Band minimum with Rashba spin–orbit coupling, in a rectangular lattice with plane group p2mm

A spin-½ particle in the infinite plane has H = p² + 0.5 p₁σy − 0.5 p₂σx + V, where p₁ and p₂ are the components of −i∇ along ∇x and across it (on the side of ∇y), and

V = 0.4 C₁ + 0.6 C₂
C₁ = cos x
C₂ = cos x cos y

The coordinates are the phases bᵢ·r of the cell's reciprocal basis, so ∇² = ∂x² + 2∂y², with energies in units of ħ²b₁²/2m. Reciprocal vectors G = (h, j) have integer entries, and |G|² = h² + 2j². Bound its least energy E₁ over all Bloch vectors.

Bounds are rounded outwards (lower ones down, upper ones up), and squared distances are rounded up. Percentages come from the printed numbers.

Term by term, V ≥ v = −(0.4×1 + 0.6×1) = −1. First bound E₀, the least energy of p² + V, whose eigenfunction is positive and so fully symmetric.

function | t = p² | mean square
f₁ = 1 | 0 | 1
f₂ = cos x | 1 | 1/2
f₃ = cos y | 2 | 1/2
f₄ = cos x cos y | 3 | 1/4
f₅ = cos 2x | 4 | 1/2
f₆ = cos 2x cos y | 6 | 1/4

C₁f₁ = f₂
C₂f₁ = f₄
Vf₁ = 0.4 f₂ + 0.6 f₄
C₁f₂ = (1/2) f₁ + (1/2) f₅
C₂f₂ = (1/2) f₃ + (1/2) f₆
Vf₂ = 0.2 f₁ + 0.3 f₃ + 0.2 f₅ + 0.3 f₆

Orthogonal to f₁ and f₂, p² + V ≥ t + v ≥ 2 − 1 = 1. So E = −0.122 is a lower bound if the Schur complement of p² + V − E on f₁ and f₂ is nonnegative. Each other function lowers that by at most the product of its couplings over t + v − E, which leaves [[a, b], [b, c]], with
a = 0.122 − 0.09/2.122 ≥ 0.0795
c = 0.561 − 0.045/1.122 − 0.02/3.122 − 0.0225/5.122 ≥ 0.51
b = 0.2
As a > 0 and ac ≥ b², E₀ ≥ −0.122. From above, f₁ + u f₂ has energy (0.4 u + 0.5 u²)/(1 + 0.5 u²), and u = −0.37 gives E₀ ≤ −0.074. More functions give −0.10900 ≤ E₀ ≤ −0.10899.

Without V the least energy is min [p² − 0.5 |p|] = −0.0625, so E₁ ≥ −1.0625. Multiplying the minimizing spinor plane wave by that eigenfunction gives E₁ ≤ E₀ − 0.0625 ≤ −0.1714. Completing squares, H = (p₁ + 0.25σy)² + (p₂ − 0.25σx)² − 0.125 + V. A gauge field, even a matrix one, can't bring the kinetic energy below that of the spinor's modulus, so this diamagnetic inequality gives E₁ ≥ E₀ − 0.125 ≥ −0.2340. Or give a share s of p² to the spin terms and the rest to V, and add the two parts' least energies. These rows include the best of s = 0.1, 0.2, …, 0.9:

s | spin part ≥ | lattice part ≥ | E₁ ≥
0.2 | −0.3125 | −0.1354 | −0.4479
0.4 | −0.1563 | −0.1779 | −0.3342
0.6 | −0.1042 | −0.2547 | −0.3589

V's symmetries, with the spin turned to match, and time reversal leave 1/4 of the zone, a quadrilateral with corners Γ = (0, 0), X = (1/2, 0), Y = (0, 1/2) and S = (1/2, 1/2). Keep 86 spinor waves, and use H ≥ p² − 0.5 |p| − 1 on the rest, with |p| ≥ |G| − max |k|, in a Schur complement at energy 0.8, to get a lower matrix. Cut the domain into cells, and let μ be the lower matrix's least eigenvalue at k, which is at most the lowest band there. For any point c, μ − |k − c|² is concave in k, so its least value at the corners bounds the whole cell. With rounded entries, eight triangles give E₁ ≥ −0.2023:

corners | μ there | c | squared distance to c | least difference
Γ, (0, 1/4), (1/4, 1/4) | −0.1327, −0.1768, −0.1631 | (0.1, 0.17) | 0.0678, 0.0228, 0.0353 | −0.2005
Γ, (1/4, 0), (1/8, 1/8) | −0.1327, −0.1742, −0.1853 | (0.17, 0.08) | 0.0417, 0.0192, 0.0061 | −0.1934
(0, 1/4), Y, (1/4, 1/4) | −0.1768, 0.0087, −0.1631 | (0.1, 0.25) | 0.0100, 0.1350, 0.0225 | −0.1868
(1/8, 1/8), (1/4, 0), (1/4, 1/4) | −0.1853, −0.1742, −0.1631 | (0.25, 0.11) | 0.0161, 0.0242, 0.0392 | −0.2023
(1/4, 0), (3/8, 1/8), (1/4, 1/4) | −0.1742, −0.1710, −0.1631 | (0.25, 0.11) | 0.0242, 0.0161, 0.0392 | −0.2023
(1/4, 0), X, (3/8, 1/8) | −0.1742, −0.1330, −0.1710 | (0.31, 0.06) | 0.0108, 0.0433, 0.0127 | −0.1850
(1/4, 1/4), Y, S | −0.1631, 0.0087, 0.0601 | (0.24, 0.26) | 0.0003, 0.1728, 0.1828 | −0.1641
(1/4, 1/4), X, S | −0.1631, −0.1330, 0.0601 | (0.37, 0.15) | 0.0344, 0.0619, 0.2619 | −0.2018

Ritz's value at about (0, 0.172), found by the bisection below, gives E₁ ≤ −0.188105. The slack is the distance to the best upper bound, as a share of E₀ − E₁ ≈ 0.0791. Now bisect the worst cell repeatedly, each half keeping its parent's bound if that is better. Here the corner values and distances aren't rounded.

method | E₁ ≥ | slack | time
diamagnetic | −0.2340 | 58% | –
sharing, s = 0.4 | −0.3342 | 185% | –
two triangles | −0.2425 | 69% | 10 ms
eight triangles | −0.2002 | 15% | 59 ms
30 triangles | −0.18854 | 0.55% | 0.2 s
120 triangles | −0.188106 | 0.0013% | 0.9 s

So −0.188106 ≤ E₁ ≤ −0.188105. At Γ the band is at least −0.1327, so the minimum isn't there. The spin terms gain between 1.26 and 1.27 times what they do without V. At other couplings:

spin–orbit terms times | E₀ − E₁ | without V | a near-best k
0.5 | [0.0198, 0.0199] | 0.0156 | (0, 0.09)
1 | [0.0791, 0.0792] | 0.0625 | (0, 0.17)
1.5 | [0.1828, 0.1829] | 0.1406 | (0.50, 0.19)